Is there a complete gap above band 2 of a simple cubic lattice with space group Pn3̄m?

An atom in the infinite continuum has H = −∇² + V with

V = 0.5 [cos(x + y) − cos(x − y) + cyclic] + cos x cos y cos z.

Lengths are in units of a/2π and energies of (2πħ/a)²/2m, for a cube of side a. Reciprocal vectors G = (h, j, l) have integer entries, and |G|² = h² + j² + l². Bound Δ = min E₃(k) − max E₂(k), over the whole Brillouin zone of the primitive cell. “+ cyclic” adds the two images, under x → y → z → x, of all the terms before it in its sum.

Bounds are rounded outwards (lower ones down, upper ones up), and squared distances are rounded up. Percentages and bounds on Δ come from the printed numbers, unless marked “before rounding” or “by slope”.

Term by term V ≥ −(0.5×6 + 1×1) = −4, and subdividing the cell proves V ≥ v = −3.01. Treated as separate oscillators (uncertified), the wells give Δ ≈ 2.0.

well at (in units of π) | per primitive cell | V | curvatures κ | quanta √(2κ) | lowest level
(1/2, 1/2, 1/2) | 2 | −3.00 | 2.00, 2.00, 2.00 | 2.00, 2.00, 2.00 | 0

Symmetry and time reversal leave 1/48 of the zone, a tetrahedron with corners Γ = (0, 0, 0), X = (1/2, 0, 0), M = (1/2, 1/2, 0) and R = (1/2, 1/2, 1/2), where |k|² ≤ 3/4. Plane waves up to a cutoff give upper bounds. On the rest H(k) ≥ d(G) = (|G| − |k|max)² − 3.01. If every d exceeds 0.8, subtracting Σ V|G⟩⟨G|V/(d − 0.8) over them (Schur) gives a lower matrix, whose levels below 0.8 are lower bounds at every k. Where a coarse search puts the edges, the two matrices give:

G² up to | waves | least d | E₂ at Γ | E₃ at M
3 | 27 | (√4 − 0.866)² − 3.01 ≈ −1.7 | ≤ −0.232, no lower bound | ≤ 0.607, no lower bound
6 | 81 | (√8 − 0.866)² − 3.01 ≈ 0.84 | [−8.318, −0.350] | [−7.937, 0.470]
10 | 147 | (√11 − 0.866)² − 3.01 ≈ 3.0 | [−0.3629, −0.3562] | [0.4541, 0.4636]
16 | 257 | (√17 − 0.866)² − 3.01 ≈ 7.6 | [−0.357737, −0.357690] | [0.46129, 0.46144]

With 257 waves, the symmetry points and corners show that Δ ≤ 0.462 + 0.358 = 0.82:

k | levels for V = 0 | lower bands, roughly | E₂ | E₃
Γ | 0, 1 (×6) | −0.58 | [−0.358, −0.357] | [0.672, 0.674]
X | 1/4 (×2), 5/4 (×8) | −0.47 | [−0.471, −0.470] | [0.690, 0.692]
M | 1/2 (×4) | −0.45 | [−0.447, −0.446] | [0.461, 0.462]
R | 3/4 (×8) | −0.45 | [−0.400, −0.399] | [0.575, 0.577]

In between, use that H(k) − |k|² is affine in k. Cut the domain into eight cells and freeze the two lowest states of each centre. Their top Ritz value is at least E₂ and convex in k, so the corners prove E₂ ≤ −0.327:

corners (worst 6 cells) | top Ritz value there
Γ, (1/4, 0, 0), (1/8, 1/8, 0), (1/8, 1/8, 1/8) | −0.327, −0.358, −0.365, −0.360
(1/4, 1/4, 1/4), (1/2, 1/4, 1/4), (1/2, 1/2, 1/4), R | −0.367, −0.406, −0.388, −0.329
(1/4, 1/4, 0), X, M, (1/4, 1/4, 1/4) | −0.381, −0.364, −0.340, −0.347
(1/4, 1/4, 1/4), X, M, (1/2, 1/4, 1/4) | −0.341, −0.381, −0.351, −0.417
(1/4, 0, 0), X, (1/4, 1/4, 0), (1/4, 1/4, 1/4) | −0.363, −0.397, −0.371, −0.343
(1/8, 1/8, 1/8), (1/4, 0, 0), (1/4, 1/4, 0), (1/4, 1/4, 1/4) | −0.363, −0.344, −0.382, −0.376

For E₃, cut the domain afresh, and in each cell add to the lower matrix a large multiple of the projector on the centre's two lowest states. That has rank two, so the least eigenvalue μ is still at most E₃. For any point c, μ − |k − c|² is concave in k, so its least value at the corners bounds the whole cell. With rounded entries this gives E₃ ≥ 0.405:

corners (worst 6 cells) | μ there | c | squared distance to c | least difference
(1/4, 1/4, 1/4), (1/2, 1/4, 0), M, (1/2, 1/4, 1/4) | 0.532, 0.529, 0.413, 0.515 | (0.45, 0.45, 0.05) | 0.120, 0.045, 0.008, 0.083 | 0.405
(1/4, 1/4, 0), (1/2, 1/4, 0), M, (3/8, 3/8, 1/8) | 0.543, 0.515, 0.413, 0.491 | M | 0.125, 0.063, 0, 0.047 | 0.413
(1/4, 1/4, 1/4), (1/2, 1/4, 1/4), M, (1/2, 1/2, 1/4) | 0.549, 0.513, 0.433, 0.477 | (0.45, 0.45, 0.05) | 0.120, 0.083, 0.008, 0.045 | 0.425
(1/4, 1/4, 1/4), (1/2, 1/4, 1/4), (1/2, 1/2, 1/4), R | 0.571, 0.505, 0.480, 0.515 | (0.5, 0.43, 0.3) | 0.098, 0.035, 0.008, 0.045 | 0.470
(1/4, 1/4, 0), (1/2, 1/4, 0), (3/8, 3/8, 1/8), (1/4, 1/4, 1/4) | 0.543, 0.511, 0.492, 0.551 | (0.41, 0.34, 0.09) | 0.042, 0.025, 0.004, 0.060 | 0.486
(1/4, 1/4, 1/4), X, (1/2, 1/4, 0), (1/2, 1/4, 1/4) | 0.513, 0.676, 0.534, 0.508 | (0.38, 0.25, 0.18) | 0.022, 0.110, 0.047, 0.020 | 0.487

Conversely, E₂ ≥ −0.357737 at Γ and E₃ ≤ 0.46144 at M, so Δ ≤ 0.819177. The slack is the distance to that, as a share of its size. Now bisect the worst cell repeatedly, each half keeping its parent's bound if that is better. Here the corner values and distances aren't rounded. For comparison, the last column uses only that √(E + 3.01) has slope at most 1 in k, with at least as many cells.

cells | max E₂ ≤ | min E₃ ≥ | Δ ≥ | slack | time | Δ ≥, by slope
1 + 1 | −0.127 | 0.241 | 0.368 | 55% | 53 ms | −2.307
8 + 8 | −0.327 | 0.407 | 0.734 | 10% | 0.5 s | −0.752
40 + 40 | −0.35760 | 0.46079 | 0.81839 | 0.096% | 2.6 s | −0.069

So 0.81839 ≤ Δ ≤ 0.819177, and the gap is complete. Before rounding, the cutoff's uncertainty in the two levels behind the upper bound makes up 23% of this interval. Discarding the cells whose bounds rule them out puts the maximum within 0.22 of Γ and the minimum within 0.055 of M, up to symmetry, so the gap is indirect. The oscillator estimate is about 2.4 times the gap.

The same proof at other depths gives:

V scaled by | max E₂ | min E₃ | Δ
0.25 | [0.723, 0.724] | [0.545, 0.548] | [−0.179, −0.175]
0.5 | [0.399, 0.400] | [0.560, 0.562] | [0.160, 0.163]
0.75 | [0.037, 0.038] | [0.530, 0.534] | [0.492, 0.497]
1 | [−0.357737, −0.35760] | [0.46079, 0.46144] | [0.81839, 0.819177]

The gap opens between 0.25 and 0.5 times this depth.